Weighted cluster bounds for the t–J model on a two-dimensional net with four-rings, hexagons and three sites per cell at n = 1/2

Spin-½ electrons move on an infinite two-dimensional lattice with sites A, B and C in each cell, and the operators c are projected so that no site is doubly occupied. Each cell's bonds, with the far end's cell offset in brackets, are of two types:
  α: A–B, A–C, A–B(1,0), A–C(1,0)
  β: A–A(1,1)
Coordination numbers are 6 for A, and 2 for B and C.

  H = Σ_bonds [−t T_ij + J(S_i·S_j − (1/4) n_i n_j)],

with T_ij = Σ_σ (c†_iσ c_jσ + h.c.), n_i = n_i↑ + n_i↓ and S_i the spin at i. Here t = 1 and J = 0.5. There are n = 1/2 electrons per site, or 3/2 per cell, and e is the ground-state energy per site. How well do clusters of 2 to 10 sites bound e from below?

Bounds are rounded outwards (lower ones down, upper ones up). Unless stated otherwise, gaps and percentages come from the printed numbers.

Single bonds. First write H as a sum of two-site operators h.
  α, 4 per cell (1 = A, 2 = B): h = −T_12 + 0.5 S_1·S_2 − 0.125 n_1 n_2. With N = 0 to 2 electrons the lowest levels are 0, −1 and −0.5.
  β, 1 per cell (1 = A, 2 = A): the same h as α.
The minima add, so e ≥ [4 × (−1) − 1]/3 ≥ −1.6667.

Upper bounds come from trial states. Uncorrelated sites, filled at random, have energy −5/96. A Fermi sea with one fixed spin direction on each site (a net spin of 0.25 per site) gives e ≤ −0.6583. Separate strips holding 9/10 of the bonds, in matrix-product states of bond dimension 120, give e ≤ −0.8299. A gap is the distance from a lower bound to −0.8299, relative to the energy −5/96 + 0.8299 ≈ 0.7778 gained over the uncorrelated sites.

Anderson's clusters. Averaging a ground state over the lattice's symmetries keeps its energy and gives equivalent terms equal means. The equivalent sites are B ~ C. So if a cluster operator h has the same total coefficient, for each type of term, as one cell of H − μ Σ n_i, then 3e − 1.5μ = ⟨h⟩, which is at least the lowest level λ of h over all sectors of particle number and Sᶻ. Each bound has its own best μ, and a cluster's means refer to a mixture of the lowest states of h with the right density. The table gives the lower bound on e when each total is shared equally, and when the shares are optimized. Sites are named by position, so B10 is site B of cell (1,0).
row | sites | shape | bonds | largest sector | equal weights | optimized | gap | seconds
(a) | A00 B00 A11 | path | 1α 1β | 6 | −1.4379 | −1.4359 | 78% | <0.1
(b) | A00 B00 C00 A11 | star | 2α 1β | 12 | −1.2691 | −1.2590 | 55% | <0.1
(c) | A00 A01 A11 B11 | path | 2α 1β | 12 | −1.3111 | −1.2873 | 59% | <0.1
(d) | A00 A01 A11 B11 C11 | 4-ring, one dangling site | 4α 1β | 30 | −1.1603 | −1.1471 | 41% | <0.1
(e) | A00 A10 B10 C10 A11 A21 | 4-ring, two dangling sites | 4α 2β | 90 | −1.1361 | −1.1355 | 39% | <0.1
(f) | A00 B00 A10 B10 C10 A11 | 4-ring, two dangling sites | 5α 1β | 90 | −1.0997 | −1.0648 | 30% | 0.2
(g) | A00 A10 B10 C10 A11 A21 B21 | 4-ring, two 6-rings | 6α 2β | 210 | −1.0967 | −1.0889 | 33% | 0.2
(h) | A00 A01 A11 B11 C11 A21 B21 | 4-ring, three dangling sites | 6α 1β | 210 | −1.1307 | −1.0559 | 29% | 0.5
(i) | A00 A10 B10 C10 A11 A21 B21 C21 | two 4-rings, four 6-rings | 8α 2β | 560 | −1.0832 | −1.0832 | 33% | 0.2
(j) | A00 A01 A11 B11 C11 B21 C21 A22 | 4-ring, four dangling sites | 6α 2β | 560 | −1.0147 | −0.9319 | 13% | 0.8
(k) | A00 B00 A10 B10 C10 A11 A21 B21 C21 | two 4-rings, four 6-rings, one dangling site | 9α 2β | 1680 | −1.0394 | −1.0162 | 24% | 1
(l) | A00 A01 A11 B11 C11 A21 B21 C21 A22 | two 4-rings, two dangling sites | 8α 2β | 1680 | −1.0234 | −0.9255 | 12% | 1
(m) | A00 B00 C00 A10 B10 C10 A11 A21 B21 C21 | two 4-rings, four 6-rings, two dangling sites | 10α 2β | 4200 | −1.0182 | −0.9705 | 18% | 4
(n) | A00 A01 B01 A11 B11 C11 A21 B21 C21 A22 | two 4-rings, three dangling sites | 9α 2β | 4200 | −1.0236 | −0.9250 | 12% | 5
With equal weights (h), (k), (l), (m) and (n) each lose to some smaller cluster. Optimized, (j) with 8 sites beats every equal-weight row. At equal size, optimized (h) beats (g), (j) beats (i), (l) beats (k) and (n) beats (m) despite having fewer bonds.

Number the sites as listed, from 1. Row (a) has bonds α 12, β 13. Its optimized weights, at μ = −0.29, round to
  h = −4 T_12 − T_13 + 2 S_1·S_2 + 0.5 S_1·S_3 − 0.5 n_1 n_2 − 0.125 n_1 n_3 − 0.04 n_1 + 0.33 n_3 + 0.58 n_2.
With 0, 1, 2, … electrons the lowest levels are about 0.00, −3.872, −3.873, −1.28. The proved minimum gives e ≥ [−3.8728 − 0.29 × 1.5]/3 ≥ −1.4360. A separate certificate, not shown, has less rounded coefficients, and its own minimum over all particle numbers gives −1.4359.

Row (e) has bonds α 13 14 23 24, β 15 26. Its optimized weights, at μ = −0.03, round to
  h = −4(T_13 + T_14 + T_23 + T_24)/4 − (T_15 + T_26)/2 + 2(S_1·S_3 + S_1·S_4 + S_2·S_3 + S_2·S_4)/4 + 0.5(S_1·S_5 + S_2·S_6)/2 − 0.5(n_1 n_3 + n_1 n_4 + n_2 n_3 + n_2 n_4)/4 − 0.125(n_1 n_5 + n_2 n_6)/2 + 0.1(n_1 + n_2)/2 − 0.07(n_5 + n_6)/2 + 0.06(n_3 + n_4)/2.
The levels are about 0.00, −2.02, −3.20, −3.361, −3.362, −2.52, −1.59. The proved minimum gives e ≥ [−3.3617 − 0.03 × 1.5]/3 ≥ −1.1356. A separate certificate with less rounded coefficients gives −1.1355.

Row (f) has bonds α 12 14 15 34 35, β 16. Its optimized weights, at μ = −0.01, round to
  h = −0.87 T_12 − 2.4(T_14 + T_15)/2 − 0.73(T_34 + T_35)/2 − T_16 + 0.42 S_1·S_2 + 0.71(S_1·S_4 + S_1·S_5)/2 + 0.87(S_3·S_4 + S_3·S_5)/2 + 0.5 S_1·S_6 + 0.43 n_1 n_2 + 0.06(n_1 n_4 + n_1 n_5)/2 − 0.99(n_3 n_4 + n_3 n_5)/2 − 0.125 n_1 n_6 − 0.5 n_1 + 0.57 n_3 − 0.06 n_6 − 0.31 n_2 + 0.33(n_4 + n_5)/2.
The levels are about 0.00, −2.43, −3.161, −3.179, −3.180, −3.08, −1.62. The proved minimum gives e ≥ [−3.1799 − 0.01 × 1.5]/3 ≥ −1.0650. A separate certificate with less rounded coefficients gives −1.0648.

Row (l) has bonds α 24 25 34 35 37 38 67 68, β 13 39. In its certificate, at μ = −0.03, h is the sum over rows of the coefficient times the average of the operators.
operators | equal share | mean at equal shares (uncertified) | optimized coefficient, rounded
T_ij on α bonds, total −4:
  T_24, T_25, T_67, T_68 | 1/2 | 0.68 | −0.48
  T_34, T_35, T_37, T_38 | 1/2 | 0.44 | −3.52
S_i·S_j on α bonds, total 2:
  S_2·S_4, S_2·S_5, S_6·S_7, S_6·S_8 | 1/2 | −0.13 | 0.6
  S_3·S_4, S_3·S_5, S_3·S_7, S_3·S_8 | 1/2 | −0.05 | 1.4
n_i n_j on α bonds, total −0.5:
  n_2 n_4, n_2 n_5, n_6 n_7, n_6 n_8 | 1/2 | 0.19 | −0.5
  n_3 n_4, n_3 n_5, n_3 n_7, n_3 n_8 | 1/2 | 0.25 | 0
n_i on A, total 0.03:
  n_1, n_9 | 2/5 | 0.31 | −0.06
  n_2, n_6 | 2/5 | 0.56 | 0.33
  n_3 | 1/5 | 0.55 | −0.24
The terms that leave no choice add −(T_13 + T_39)/2 + 0.5(S_1·S_3 + S_3·S_9)/2 − 0.125(n_1 n_3 + n_3 n_9)/2 + 0.06(n_4 + n_5 + n_7 + n_8)/4.
The levels are about 0.00, −2.02, −2.706, −2.723, −2.731, −2.732, −2.731, −2.64, −2.57, −1.43. The proved minimum gives e ≥ [−2.7319 − 0.03 × 1.5]/3 ≥ −0.9257. A separate certificate with less rounded coefficients gives −0.9255. Equal weights let ⟨n_2⟩ exceed ⟨n_1⟩ by 0.25, and the optimum brings both to about 0.55.

Reweighting (l) gains 0.0979, or 51% of its gap at equal weights. By the unrounded bounds of separate runs, reweighting only T_ij gives 76% of that gain, only S_i·S_j gives 25%, only n_i gives 14% and only n_i n_j gives 5%. Reweighting all but T_ij gives 79%, all but S_i·S_j gives 98%, all but n_i gives 96% and all but n_i n_j gives over 99%.

The gap 0.0956 of (l) splits among the terms of H by the difference of their uncertified means:
term | coefficient per site | mean in the bound | in the best trial state | part of the gap
T_ij on α bonds | −4/3 | 0.527 | 0.518 | 0.012
T_ij on β bonds | −1/3 | 0.352 | 0.122 | 0.077
S_i·S_j on β bonds | 1/6 | −0.041 | −0.008 | 0.006
Three smaller terms, not listed, make up 0.001.

Result: −0.9250 ≤ e ≤ −0.8299, a gap of 12%. The lower bound comes from row (n), by a separate certificate that is not shown. The best mean-field energy found, −0.6583, is too high by 0.1716 to 0.2667.